Ground-state bootstrap of a Kerr oscillator with one-photon driving

A bosonic mode a has, with no cut-off on the number of quanta,
  H = a†²a² + a†a + 0.25(a† + a) − (a†²a + a†a²).
Bound its lowest eigenvalue E₀ on both sides.

Bounds, including derived ones, are rounded outwards (lower ones down, upper ones up). Widths and growth factors come from the printed numbers, and keep two significant digits.

Means are taken in a ground state, averaged over complex conjugation, so they are real. The equation of motion is
  [a, H] = 2a†a² − 2a†a − a² + a + 0.25
For y(m, n) = ⟨a†ᵐaⁿ⟩, stationarity is the recursion
  2(m − n) y(m + 1, n + 1) − (m − 2n) y(m + 1, n) − (2m − n) y(m, n + 1) + (m − n)(m + n) y(m, n) + 0.25n(4n − 5) y(m, n − 1) − 0.25m(4m − 5) y(m − 1, n) = 0
Some of its first cases, as ⟨[O, H]⟩ = 0, are
  O = a: 2⟨a†a²⟩ − ⟨a²⟩ − 2⟨a†a⟩ + ⟨a⟩ + 0.25 = 0
  O = a²: 4⟨a†a³⟩ − 2⟨a³⟩ − 4⟨a†a²⟩ + 4⟨a²⟩ − 1.5⟨a⟩ = 0
  O = a†a²: 2⟨a†²a³⟩ − 3⟨a†²a²⟩ + 3⟨a†a²⟩ − 0.25⟨a²⟩ − 1.5⟨a†a⟩ = 0
  O = a³: 6⟨a†a⁴⟩ − 3⟨a⁴⟩ − 6⟨a†a³⟩ + 9⟨a³⟩ − 5.25⟨a²⟩ = 0
No operator lowers the ground energy, so ⟨O†[H, O]⟩ ≥ 0:
  O = a: −2⟨a†²a²⟩ + 3⟨a†a²⟩ − ⟨a†a⟩ − 0.25⟨a⟩ ≥ 0
  O = a†: 2⟨a†²a²⟩ − 3⟨a†a²⟩ + 5⟨a†a⟩ − 3.75⟨a⟩ + 1 ≥ 0
  O = a†a: ⟨a†a²⟩ − 0.25⟨a⟩ ≥ 0
  O = a²: −4⟨a†³a³⟩ + 6⟨a†²a³⟩ − 4⟨a†²a²⟩ + 1.5⟨a†a²⟩ ≥ 0
  O = a†²: 4⟨a†³a³⟩ − 6⟨a†²a³⟩ + 28⟨a†²a²⟩ − 29.5⟨a†a²⟩ + 40⟨a†a⟩ − 23⟨a⟩ + 8 ≥ 0

For a short certificate, H equals −0.095 + v†Gv, where the positive pivots of G's Gaussian elimination show that it is a sum of squares:
  v = (a², a†a, a, a†, 1), G = [0.7365, 0, −0.5676, 0, −0.05732; 0, 0.2635, −0.39416, −0.03824, −0.1486; −0.5676, −0.39416, 1.028048, 0.05732, 0.2666; 0, −0.03824, 0.05732, 0.005652, 0.02164; −0.05732, −0.1486, 0.2666, 0.02164, 0.089348], pivots ≈ 0.74, 0.26, 0.0010, 8.9×10⁻⁵, 0.0010
So E₀ ≥ −0.095.

By themselves, squares O†O with O above degree 2 add nothing, since their leading terms can't cancel. They count in the rows that impose both ⟨O†O⟩ ≥ 0 and ⟨O†[H, O]⟩ ≥ 0. The table has the least and greatest ⟨H⟩ that the constraints allow, for all O up to a degree, from exactly checked semidefinite duals. The width between them is relative to 0.0465, the best upper bound's gain over the best coherent state, whose energy is about −0.0456.

constraints | free moments | lower | upper | width | seconds
squares only | 8 | −0.09220 | none | — | 0.02
both, degree 2 | 7 | −0.09220 | 0.0326 | 2.7 | 0.04
both, degree 3 | 10 | −0.09206726 | −0.091978 | 0.0019 | 0.06
both, degree 4 | 13 | −0.0920670804 | −0.0920670803 | 2.2×10⁻⁹ | 0.1

A trial state with 70 oscillator states gives E₀ ≤ −0.0920670803. With constraints left out at degree 3, each bound's distance from the opposite end of the best interval, [−0.0920670804, −0.0920670803], grows by the factor in brackets:

restriction | lower | upper
O above degree 2 only annihilates | −0.092163 (×530) | −0.0853 (×76)
O above degree 2 has at most one creation operator | −0.0920693 (×12) | −0.0860 (×68)
⟨O†[H, O]⟩ ≥ 0 only to degree 2, stationarity kept | −0.09206782 (×4.1) | −0.0860 (×68)
⟨O†O⟩ only to degree 2 | −0.09217 (×570) | −0.0749 (×190)

With ⟨H⟩ at most the trial state's energy, the constraints bound other means, beside uncertified values.

mean of | certified at degree 3 | an optimum with squares only
a†a | [0.16647, 0.16648] | 0.17
a†²a² | [0.06812, 0.06814] | 0.069
a† + a | [−0.47005, −0.47003] | −0.47
a†² + a² | [−0.21762, −0.21761] | −0.22

The best coherent state, rounded to a = −0.2, gives E₀ ≤ −0.0424. On the Fock states |0⟩, |1⟩, |2⟩, |3⟩, |4⟩,
  H = [0, 0.25, 0, 0, 0; 0.25, 1, −0.75√2, 0, 0; 0, −0.75√2, 4, −1.75√3, 0; 0, 0, −1.75√3, 9, −5.5; 0, 0, 0, −5.5, 16],
and the vector (1, −0.36, −0.14, −0.06, −0.02) gives E₀ ≤ −0.0903. The ratio ⟨a†²a²⟩/⟨a†a⟩² is in [2.4578, 2.4589], so the quanta are bunched. The variance of a + a† is in [0.8943, 0.8945], below the vacuum's 1.